Ranking 4 shapes of H₈⁷⁺

Shape I: Sites 1–8 are fixed in the xy plane at (0,1), (1,0), (1,1), (2,1), (3,1), (4,1), (4,2) and (5,1), in units of 1.1.
Shape II: Sites 1–8 are fixed in the xy plane at (0,2), (1,0), (1,1), (1,2), (1,3), (2,1), (2,2) and (3,2), in units of 1.1.
Shape III: Sites 1–8 are fixed in the xy plane at (0,0), (0,1), (0,2), (1,0), (1,2), (2,0), (2,1) and (2,2), in units of 1.1.
Shape IV: Sites 1–8 are fixed in the xy plane at (0,0), (0,1), (1,0), (1,1), (1,2), (1,3), (2,1) and (3,1), in units of 1.1.
Each site holds a proton. An electron in ℝ³ has H = −½Δ − Σ Zᵢ/rᵢ in atomic units, Zᵢ being the 8 charges and rᵢ its distances to them. How do I, II, III and IV rank by the ground energy E, and by E + U with the nuclear repulsion U?

Bounds are rounded outwards (lower ones down, upper ones up). Differences and the percentage come from the printed bounds.

First, each one's point group, its repulsion, and the upper bound from an atomic orbital exp(−Zᵢrᵢ) on the best site:
I (C₂h): U = 7/1.1 + 4/√2.42 + 4/2.2 + 2/√6.05 + 3/3.3 + 2/√12.1 + 1/√15.73 + 2/4.4 + 2/√20.57 + 1/5.5 is in [14.3797, 14.3798]. Site 4 feels the potential 2/1.1 + 1/1.56 + 2/2.2 + 1/2.46 + 1/3.3 ≈ 4.08, and gives E ≤ −4.03.
II (C₂v): U = 8/1.1 + 7/√2.42 + 4/2.2 + 6/√6.05 + 1/√9.68 + 2/3.3 is in [16.9574, 16.9575]. Site 4 feels the potential 4/1.1 + 1/1.56 + 2/2.2 ≈ 5.19, and gives E ≤ −4.73.
III (D₄h): U = 8/1.1 + 4/√2.42 + 6/2.2 + 8/√6.05 + 2/√9.68 is in [16.4665, 16.4666]. Site 2 feels the potential 2/1.1 + 2/1.56 + 1/2.2 + 2/2.46 ≈ 4.37, and gives E ≤ −4.26.
IV (C₂v): U = 8/1.1 + 5/√2.42 + 4/2.2 + 6/√6.05 + 1/√9.68 + 2/3.3 + 2/√12.1 is in [16.2468, 16.2469]. Site 4 is as in II.

By Lieb's monotonicity theorem, E can't fall if none of the 28 distances shrinks. No matching of equal nuclei does that for any two of I, II, III and IV.

Write E = −k²/2. Relative to −½Δ + k²/2, each k/rᵢ has the eigenvalue 1/n on the nth shell of Sturmians (hydrogen orbitals with exponent k) about its site. Raising these to 1/(N+1) past shell N can only strengthen the attraction, and dropping them only weaken it, so finite matrices enclose E (Birman–Schwinger). The table has these enclosures, and how many of the 6 pairs they order.
N | I | II | III | IV | by E | by E+U | time
2 | [−6.31, −2.81] | [−6.60, −3.57] | [−6.37, −3.25] | [−6.55, −3.43] | 0 | 0 | 60 ms
4 | [−4.87, −3.91] | [−5.67, −5.21] | [−5.26, −4.85] | [−5.51, −4.93] | 2 | 3 | 60 ms
6 | [−4.65, −4.40] | [−5.611, −5.556] | [−5.198, −5.142] | [−5.421, −5.340] | 6 | 6 | 0.2 s
8 | [−4.609, −4.541] | [−5.602, −5.584] | [−5.189, −5.170] | [−5.410, −5.387] | 6 | 6 | 0.5 s
12 | [−4.598, −4.584] | [−5.5977, −5.5923] | [−5.1840, −5.1785] | [−5.4050, −5.3989] | 6 | 6 | 5.1 s

With the best bounds above, the differences in E are IV − II in [0.187, 0.199], III − IV in [0.214, 0.227] and I − III in [0.580, 0.600]. So II < IV < III < I. The widest enclosure is 1.4% of the least difference between II and I, 0.9943. Despite a smaller U, IV binds the electron better than III. The differences in E + U are IV − I in [1.046, 1.067], III − IV in [0.434, 0.447] and II − III in [0.071, 0.083]. So I < IV < III < II.